Exactly solvable pieces for the spin-1 Heisenberg model on a bond-depleted triangular lattice, J = (−1/2, 3/4, 1)

Spins 1 sit on an infinite triangular lattice with 2/9 of its bonds removed. Its 2D cell has three sites (A1, A2, B), and B(1,−1) is B shifted by (1,−1) cells. Each cell's seven bonds form three symmetry classes:
class 1, J₁ = −1/2: A1–B, A1–B(1,−1), A2–B, A2–B(1,−1) (making one-dimensional strands)
class 2, J₂ = 3/4: A1–A2(−1,0), A1–A2(0,−1) (making chains)
class 3, J₃ = 1: A1–A2 (making dimers)
H = Σ J Sᵢ·Sⱼ counts each bond once, with ħ = 1. Bound the ground-state energy per site, e.

Decimal bounds are rounded outwards (lower ones down, upper ones up). Gaps and percentages come from the printed numbers.

Let cₖ be the mean of ⟨S·S⟩ over class k. The classes have 4/3, 2/3 and 1/3 bonds per site, so e = −(2/3)c₁ + (1/2)c₂ + (1/3)c₃. An operator inequality on a small piece, averaged over its symmetry copies, constrains c₁, c₂ and c₃ in any state. Minimizing e under such constraints gives a lower bound. A piece's sites are numbered as listed, and a sum of spins shares its letter with its quantum number.

Single bonds allow −2 ≤ c₁, c₂, c₃ ≤ 1, so e ≥ −7/3, with the optimum c = (1, −2, −2).

Stars.
(a) On the two-arm star {A1, A2, A2(−1,0)}, K = S₂+S₃ and T = S₁+K give S₁·K = (1/2)T(T+1) − (1/2)K(K+1) − 1, with minimum −3 at (K, T) = (2, 1) (next −2 at (1, 0), then −1 at (1, 1) and (2, 2)). Its bonds 1–3 (class 2) and 1–2 (class 3) give c₂ + c₃ ≥ −3, which the last optimum's −4 violates.
(b) On the three-arm star {A1, A2, A2(−1,0), A2(0,−1)}, K = S₂+S₃+S₄ and T = S₁+K give S₁·K = (1/2)T(T+1) − (1/2)K(K+1) − 1, with minimum −4 at (K, T) = (3, 2) (next −3 at (2, 1), then −2 at (1, 0)). Its bonds 1–3, 1–4 (class 2) and 1–2 (class 3) give 2c₂ + c₃ ≥ −4, which the last optimum's −6 violates.
By c₁ ≤ 1, (a) and (b), e = (2/3)(−c₁) + (1/6)(c₂ + c₃) + (1/6)(2c₂ + c₃) ≥ −2/3 − 1/2 − 2/3 = −11/6, now at c = (1, −1, −2).

Simplices gain nothing, as c = (1, −1, −2) still satisfies the one inequality kept for these pieces: 2c₁ + c₃ ≥ −3, from equal weights on the triangle {A1, A2, B}.

Complete multipartite pieces gain nothing, as c = (1, −1, −2) still satisfies both inequalities kept for these pieces: 4c₁ ≥ −6, from equal weights on the square {A1, A2, B, B(1,−1)} (opposite corners first); and 2c₁ + 2c₂ ≥ −6, from equal weights on the square {A1, B(0,−1), A2(−1,0), A2(0,−1)} (opposite corners first).

Pieces with weighted inner bonds.
(c) On the triangle {B, A1, A2}, K = S₂+S₃ and T = S₁+K give −S₁·K + S₂·S₃ = −(1/2)T(T+1) + K(K+1) − 1, with minimum −2 at (K, T) = (0, 1) and (1, 2) (next −1 at (2, 3), then 0 at (1, 1)). Its bonds 1–2, 1–3 (class 1) and 2–3 (class 3), counted with their weights, give −2c₁ + c₃ ≥ −2, which the last optimum's −4 violates.
The new optimum also rests on a piece of an earlier kind.
(d) The two-arm star {A1, A2(−1,0), A2(0,−1)} has the levels of (a). Its two bonds of class 2 give 2c₂ ≥ −3, which the last optimum's −2 satisfies.
By (d) and (c), e = (1/4)(2c₂) + (1/3)(−2c₁ + c₃) ≥ −3/4 − 2/3 = −17/12, now at c = (1/2, −3/2, −1).

Trial states give upper bounds.
Point the spins in a plane, with A1 at 0°, A2 at 120°, B at 60°, and turn them by 300° and 300° per cell along the two axes. Then c₁ = cos 60°, c₂ = cos 180° and c₃ = cos 120°, so e ≤ −1.
Put A2 down and A1 and B up in every cell. Then 2 of 4, 2 of 2 and 1 of 1 bonds are antiparallel, so c = (0, −1, −1) and e ≤ −5/6 < −0.8333.
On each antiparallel bond of class 2 or 3, with i up and j down, now apply exp(−2iθ SˣᵢSʸⱼ), and write s = sin θ, u = cos θ. These gates commute, and a partner of spin S shortens a site's mean spin by u^(2S). Summing 2S over a site's partners gives m = 6 (A1, A2) and 0 (B). With g = uᵐ⁻¹, a gated bond's ⟨S·S⟩ is multiplied by gᵢgⱼ + s(gᵢ + gⱼ), and any other's by u^(2S) for each partner that its ends don't share:
  c₁ = 0
  c₂ = −u¹⁰ − 2su⁵
  c₃ = −u¹⁰ − 2su⁵
At s = 0.18, c ≈ (0, −1.1797, −1.1797) and e ≤ −0.9830.

Each row keeps the pieces above it, except in the last column. Gaps run from the exact fractions above to the −1 of the coplanar state, relative to its magnitude.
pieces added | inequalities kept for these pieces (the strongest for each left side) | e ≥ | gap | e ≥ from these and single bonds
single bonds | 6 | −2.3334 | 133% | −2.3334
stars | 13 | −1.8334 | 83% | −1.8334
simplices | 1 | −1.8334 | 83% | −2.3334
complete multipartite pieces | 2 | −1.8334 | 83% | −2.3334
pieces with weighted inner bonds | 38 | −1.4167 | 42% | −1.6667
The last column also rests on:
  for pieces with weighted inner bonds, e = (1/2)c₂ + (1/3)(−2c₁ + c₃) ≥ −1 − 2/3 = −5/3
Of the inequalities kept in all rows together, 47 aren't printed above, as no bound in the table needs them.

So −1.4167 ≤ e ≤ −1.0000. The coplanar state, with c = (1/2, −1, −1/2), leaves slack 1 in (d) and 1/2 in (c). Multiplied by 1/4 and 1/3, that is 60% and 40% of the gap of 5/12. With e ≤ −1, single bonds and the lettered inequalities force c₁ ≥ −0.250; −1.500 ≤ c₂ ≤ −0.666.

Varying J₁ alone also uses:
  −4c₁ + c₃ ≥ −3, from weights 1 (2–3) and −2 (1–2, 1–3) on the triangle {B, A1, A2}
The bound is then a broken line:
J₁ | optimal c | e ≥
−2 to −1 | (1, −3/2, 1) | −5/12 + (4/3)J₁
−1 to −1/8 | (1/2, −3/2, −1) | −13/12 + (2/3)J₁
−1/8 to 0 | (0, −1, −2) | −7/6